A lower bound from overlapping impurity models for an 11-site piece of the triangular lattice in the attractive Hubbard model

The sites, with one orbital each, lie on a triangular grid:

 1   2   3   4
       5   6   7   8
         9      10  11

The 17 nearest-neighbour bonds are 1–2–3–4, 5–6–7–8, 10–11, 2–5, 3–5, 3–6, 4–6, 4–7, 5–9, 6–9, 7–10, 8–10 and 8–11. The Hamiltonian is H = −t Σ hᵢⱼ + U Σ nᵢ↑nᵢ↓, where hᵢⱼ = Σσ (c†ᵢσ cⱼσ + h.c.) hops along a bond. Here t = −1 and U = −3, so energies are in units of |t|.

We bound E₀, the lowest energy of this finite lattice model with six electrons, by writing H as small impurity models plus free electrons.

Bounds are rounded outwards (lower ones down, upper ones up, after a tiny safety margin that can shift even round values). Gaps and their percentages come from the printed numbers.

The one-electron levels are −2.159, −1.696, −1.438, −1.358, −1, −0.540, 0.059, 0.769, 1.280, 2.532 and 3.551, so six free electrons close a shell below a gap of 0.080. The best determinant found gives −14.488 and a Lanczos vector of spin 0 over 27,225 determinants gives E₀ ≤ −15.311. The difference, 0.823, serves as the correlation energy.

Let P be the spin-summed density matrix of free electrons at a temperature τ. For τ = 2, the best of seven tried for single sites, the chemical potential is −2.31 and the occupations, each rounded from its full value, are 0.96, 0.85, 0.79, 0.77, 0.68, 0.58, 0.47, 0.35, 0.28, 0.16 and 0.10. In P, site i is tied to just one other orbital, its bath fᵢ ∝ Σ Pᵢⱼcⱼ over j ≠ i. Since −3n↑n↓ = −1.5(n − 1)² − 1.5(n − 1), we take from H, for each site, the two-orbital piece −1.5(nᵢ − 1)² − vΣσ(c†ᵢσfᵢσ + h.c.) + a(nᵢ − 1) + b(Σσ f†ᵢσfᵢσ − 1), with fᵢ normalized. What remains has no interaction, and the lowest energies of all the parts add up to a lower bound, although the fᵢ overlap. A piece's lowest energy is taken over all electron numbers. Below, fᵢ is row i of 100P, rounded and without its smallest entries, for the first of the equivalent sites; v, a and b are tuned; and the slack is the piece's mean in the symmetry-averaged trial state less its bound.

sites | fᵢ ∝ | v | a | b | energy ≥ | slack
1 | −18c₂ + 2c₃ + 2c₅ | 0.56 | 0.71 | 0.16 | −2.3744 | 0.013
2 | −18c₁ − 16c₃ − 16c₅ + 4c₆ + 2c₄ + 2c₉ | 0.75 | 0.51 | 0.43 | −2.4401 | 0.077
3 | −16c₂ − 16c₄ − 14c₅ − 14c₆ + 4c₇ + 4c₉ + 2c₁ | 0.77 | 0.45 | 0.51 | −2.4657 | 0.086
4 | −16c₃ − 16c₇ − 14c₆ + 4c₅ + 2c₂ + 2c₈ + 2c₉ + 2c₁₀ | 0.72 | 0.52 | 0.37 | −2.3921 | 0.061
5 | −16c₂ − 16c₉ − 14c₃ − 14c₆ + 4c₄ + 2c₁ + 2c₇ | 0.87 | 0.54 | 0.61 | −2.6501 | 0.067
6 | −16c₇ − 16c₉ − 14c₃ − 14c₄ − 14c₅ + 4c₂ + 2c₈ + 2c₁₀ | 0.84 | 0.47 | 0.64 | −2.6101 | 0.103
7 | −16c₄ − 16c₆ − 16c₈ − 16c₁₀ + 4c₃ + 4c₁₁ + 2c₅ + 2c₉ | 0.78 | 0.46 | 0.52 | −2.4836 | 0.085
8, 10 | −16c₇ − 16c₁₁ − 14c₁₀ + 2c₄ + 2c₆ | 0.72 | 0.53 | 0.37 | −2.4001 | 0.033
9 | −16c₅ − 16c₆ + 4c₃ + 2c₂ + 2c₄ + 2c₇ | 0.61 | 0.55 | 0.23 | −2.2829 | 0.038
11 | −16c₈ − 16c₁₀ + 4c₇ | 0.66 | 0.64 | 0.25 | −2.3967 | 0.021

The 11 pieces add up to at least −26.8959. H's one-body matrix less theirs has eigenvalues e = −1.4409, −1.1244, −0.9967, −0.9934, −0.9904, −0.9113, −0.8801, −0.8779, −0.8445, −0.8134 and −0.4971, and the remainder is Σ e(n − 1) over those orbitals, plus (U/2)(6 − 11) = 7.5. With 6 electrons Σ e(n − 1) is at least 3.246, so E₀ ≥ 7.5 + 3.246 − 26.8959 = −16.1499. The 11 pieces' slacks add up to 0.617, which is 74% of the 0.8389 between this and the upper bound.

With P unrounded, τ sets how far the baths reach. A piece can also be a bond with its baths (orthogonalized to it and each other), any one-body terms and tuned shares of U. Each bound is found and verified in about 0.3 s for sites and 2.1 s for bonds, and gaps are shares of the correlation energy.

τ | neighbours' share of Σ Pᵢⱼ², i ≠ j | E₀ ≥ from 11 sites | gap | E₀ ≥ from 17 bonds | gap
0.1 | 67% | −17.016 | 207% | −16.152 | 102%
0.2 | 69% | −16.778 | 178% | −16.080 | 93%
0.3 | 71% | −16.638 | 161% | −15.995 | 83%
0.5 | 78% | −16.435 | 137% | −15.881 | 69%
0.7 | 83% | −16.302 | 120% | −15.822 | 62%
1 | 89% | −16.188 | 107% | −15.780 | 57%
2 | 97% | −16.112 | 97% | −15.788 | 58%

Without baths, the bounds and gaps are −19.587 (520%) for sites, −18.415 (377%) for bonds, −17.219 (232%) for triples and −16.424 (135%) for connected sets of four. At best, −15.780 ≤ E₀ ≤ −15.311. At other U, the best of those temperatures give:

U | best determinant | E₀ ≤ | τ | E₀ ≥ from sites | gap | τ | E₀ ≥ from bonds | gap
−0.5 | −11.1115 | −11.1456 | 0.1 | −11.4083 | 770% | 0.2 | −11.2468 | 297%
−1 | −11.669 | −11.805 | 1 | −12.266 | 339% | 0.5 | −12.037 | 171%
−2 | −12.947 | −13.411 | 2 | −14.095 | 147% | 1 | −13.798 | 83%
−4 | −16.349 | −17.442 | 2 | −18.321 | 80% | 2 | −17.926 | 44%
−8 | −26.344 | −27.411 | 2 | −28.391 | 92% | 2 | −27.805 | 37%